Low levels of a power plus a logarithm, bounded by tangent power laws

In the continuum in three dimensions, H = −∇² + V(r) (ħ = 1, mass ½), with V(r) = √r + 0.2 ln r. A level (n,ℓ) has n radial nodes and angular momentum ℓ. Bound (0,0), (0,1), (1,0), (0,2), (0,3), (1,2), (0,4), (2,1) and (3,0), with errors relative to each level's kinetic energy.

Bounds are rounded outwards (lower ones down, upper ones up). Errors and gaps come from the printed numbers.

Here V′ = 0.2/r + 0.5/√r is positive, and V″ = −0.2/r² − 0.25/r^(3/2). If V is a convex function of h(r), each tangent c + a h lies below V and bounds every level from below, by min–max. Concavity gives upper bounds. Any contact radius t is valid. The tables round the best t, and give the tangent's a and c, the level in the potential a h, and the bound that results. Errors are measured from the middle of the node count's intervals, in the last table.

For h = −1/r, rV″ + 2V′ = 0.2/r + 0.75/√r is positive, so V is convex in h. Then a = 0.2t + 0.5t^(3/2) and c = 0.2 + 1.5√t + 0.2 ln(t). The Coulomb levels give E ≥ c − 0.25a²/N², with N = n + ℓ + 1. This is best where t³V′ = 0.2t² + 0.5t^(5/2) equals 2N².
level | N | t | a | c | level of a h | lower | error
(0,0) | 1 | 1.56 | 1.2862 | 2.1624 | −0.4136 | 1.748 | 48%
(0,1) | 2 | 2.8 | 2.9026 | 2.9159 | −0.5266 | 2.389 | 26%
(1,0) | 2 | 2.8 | 2.9026 | 2.9159 | −0.5266 | 2.389 | 71%
(0,2) | 3 | 3.9 | 4.631 | 3.4345 | −0.5957 | 2.838 | 18%
(0,3) | 4 | 4.9 | 6.4033 | 3.8382 | −0.6407 | 3.197 | 14%
(1,2) | 4 | 4.9 | 6.4033 | 3.8382 | −0.6407 | 3.197 | 39%
(0,4) | 5 | 5.9 | 8.345525 | 4.1984778 | −0.6964779 | 3.501 | 11%
(2,1) | 4 | 4.9 | 6.4033 | 3.8382 | −0.6407 | 3.197 | 61%
(3,0) | 4 | 4.9 | 6.4033 | 3.8382 | −0.6407 | 3.197 | 82%

For h = r², rV″ − V′ = −0.4/r − 0.75/√r is negative, so V is concave in h. Then a = 0.1/t² + 0.25/t^(3/2) and c = −0.1 + 0.75√t + 0.2 ln(t). The oscillator gives E ≤ c + M√a, with M = 4n + 2ℓ + 3. This is best where t³V′ = 0.2t² + 0.5t^(5/2) equals 0.5M².
level | M | t | a | c | level of a h | upper | error
(0,0) | 3 | 2.2 | 0.097275 | 1.1701 | 0.9357 | 2.106 | 32%
(0,1) | 5 | 3.3 | 0.050886 | 1.5012 | 1.1279 | 2.630 | 19%
(1,0) | 7 | 4.4 | 0.032252 | 1.7695 | 1.2571 | 3.027 | 37%
(0,2) | 7 | 4.4 | 0.032252 | 1.7695 | 1.2571 | 3.027 | 13%
(0,3) | 9 | 5.4 | 0.023352 | 1.9801 | 1.3753 | 3.356 | 10%
(1,2) | 11 | 6.4 | 0.017882 | 2.1686 | 1.4710 | 3.640 | 24%
(0,4) | 11 | 6.4 | 0.017882 | 2.1686 | 1.4710 | 3.640 | 8.2%
(2,1) | 13 | 7.4 | 0.014245 | 2.3405 | 1.5516 | 3.893 | 33%
(3,0) | 15 | 8.3 | 0.011907 | 2.4840 | 1.6368 | 4.121 | 37%

For h = ln r, rV″ + V′ = 0.25/√r is positive, so V is convex in h. Then a = 0.2 + 0.5√t and c = √t − 0.5√t ln(t). By scaling, E ≥ c + a[ε − ½ ln a], where ε is a node-count bound for −∇² + ln r.
level | ε | t | a | c | level of a h | lower | error
(0,0) | 1.0443 | 1.84 | 0.87823 | 0.9429 | 0.9742 | 1.917 | 10%
(0,1) | 1.6411 | 3 | 1.066025 | 0.78062 | 1.71537 | 2.495 | 6.3%
(1,0) | 1.8474 | 3.6 | 1.1487 | 0.6822 | 2.0425 | 2.724 | 15%
(0,2) | 2.0133 | 4.1 | 1.2124 | 0.5963 | 2.3242 | 2.920 | 4.4%
(0,3) | 2.2841 | 5.2 | 1.3402 | 0.4006 | 2.8649 | 3.265 | 3.5%
(1,2) | 2.3874 | 5.6 | 1.3832 | 0.3280 | 3.0779 | 3.405 | 9.2%
(0,4) | 2.4971 | 6.1 | 1.4349 | 0.2367 | 3.3240 | 3.560 | 2.9%
(2,1) | 2.4909 | 6.1 | 1.4349 | 0.2367 | 3.3151 | 3.551 | 13%
(3,0) | 2.5957 | 6.7 | 1.4942 | 0.1267 | 3.5785 | 3.705 | 17%

For h = √r, rV″ + V′/2 = −0.1/r is negative, so V is concave in h. Then a = 0.4/√t + 1 and c = 0.2(ln(t) − 2). By scaling, E ≤ c + ε a^(4/5), where ε is a node-count bound for −∇² + √r.
level | ε | t | a | c | level of a h | upper | error
(0,0) | 1.8334 | 1.94 | 1.2872 | −0.2675 | 2.2437 | 1.977 | 3.0%
(0,1) | 2.3005 | 3.1 | 1.227185 | −0.17372 | 2.70988 | 2.5362 | 1.3%
(1,0) | 2.5507 | 3.9 | 1.20255 | −0.1278 | 2.9563 | 2.829 | 3.2%
(0,2) | 2.6576 | 4.2 | 1.19518 | −0.11298 | 3.06504 | 2.9521 | 0.82%
(0,3) | 2.9545 | 5.2 | 1.175412 | −0.07027 | 3.36230 | 3.2921 | 0.58%
(1,2) | 3.1204 | 5.9 | 1.16468 | −0.0450 | 3.5251 | 3.481 | 1.6%
(0,4) | 3.2124 | 6.2 | 1.160644 | −0.03509 | 3.61900 | 3.5840 | 0.44%
(2,1) | 3.2859 | 6.5 | 1.1569 | −0.0256 | 3.6922 | 3.667 | 2.2%
(3,0) | 3.4522 | 7.2 | 1.14907 | −0.0052 | 3.8581 | 3.853 | 2.7%

A validated node count gives the true levels. They are shown with the gap between the best bounds above, the uncertified kinetic energy and mean radius, and the local power 1 + rV″/V′ there:
level | E between | envelope gap | ⟨T⟩ | ⟨r⟩ | power
(0,0) | 1.9633 and 1.9634 | 13% | 0.449 | 2.06 | 0.39
(0,1) | 2.52899 and 2.52900 | 7.6% | 0.542 | 3.23 | 0.41
(1,0) | 2.8101 and 2.8102 | 18% | 0.592 | 4.12 | 0.42
(0,2) | 2.94706 and 2.94707 | 5.2% | 0.613 | 4.31 | 0.42
(0,3) | 3.28819 and 3.28820 | 4.0% | 0.672 | 5.33 | 0.43
(1,2) | 3.4696 and 3.4697 | 11% | 0.705 | 6.12 | 0.43
(0,4) | 3.58078 and 3.58079 | 3.3% | 0.724 | 6.32 | 0.43
(2,1) | 3.6505 and 3.6506 | 16% | 0.738 | 6.92 | 0.43
(3,0) | 3.8323 and 3.8324 | 19% | 0.771 | 7.71 | 0.44

Of the eight steps between these levels in order of energy, the envelopes prove (0,0) < (0,1), (0,1) < (1,0), (1,0) < (0,2), (0,2) < (0,3), (0,3) < (1,2), (1,2) < (0,4) and (2,1) < (3,0). Convexity in −1/r itself (Baumgartner–Grosse–Martin) puts (1,0) above (0,1), (1,2) above (0,3), (2,1) above (1,2) and (3,0) above (2,1), in fact by 0.28, 0.18, 0.18 and 0.18. Concavity in r² puts (1,0) below (0,2) and (1,2) below (0,4), in fact by 0.14 and 0.11.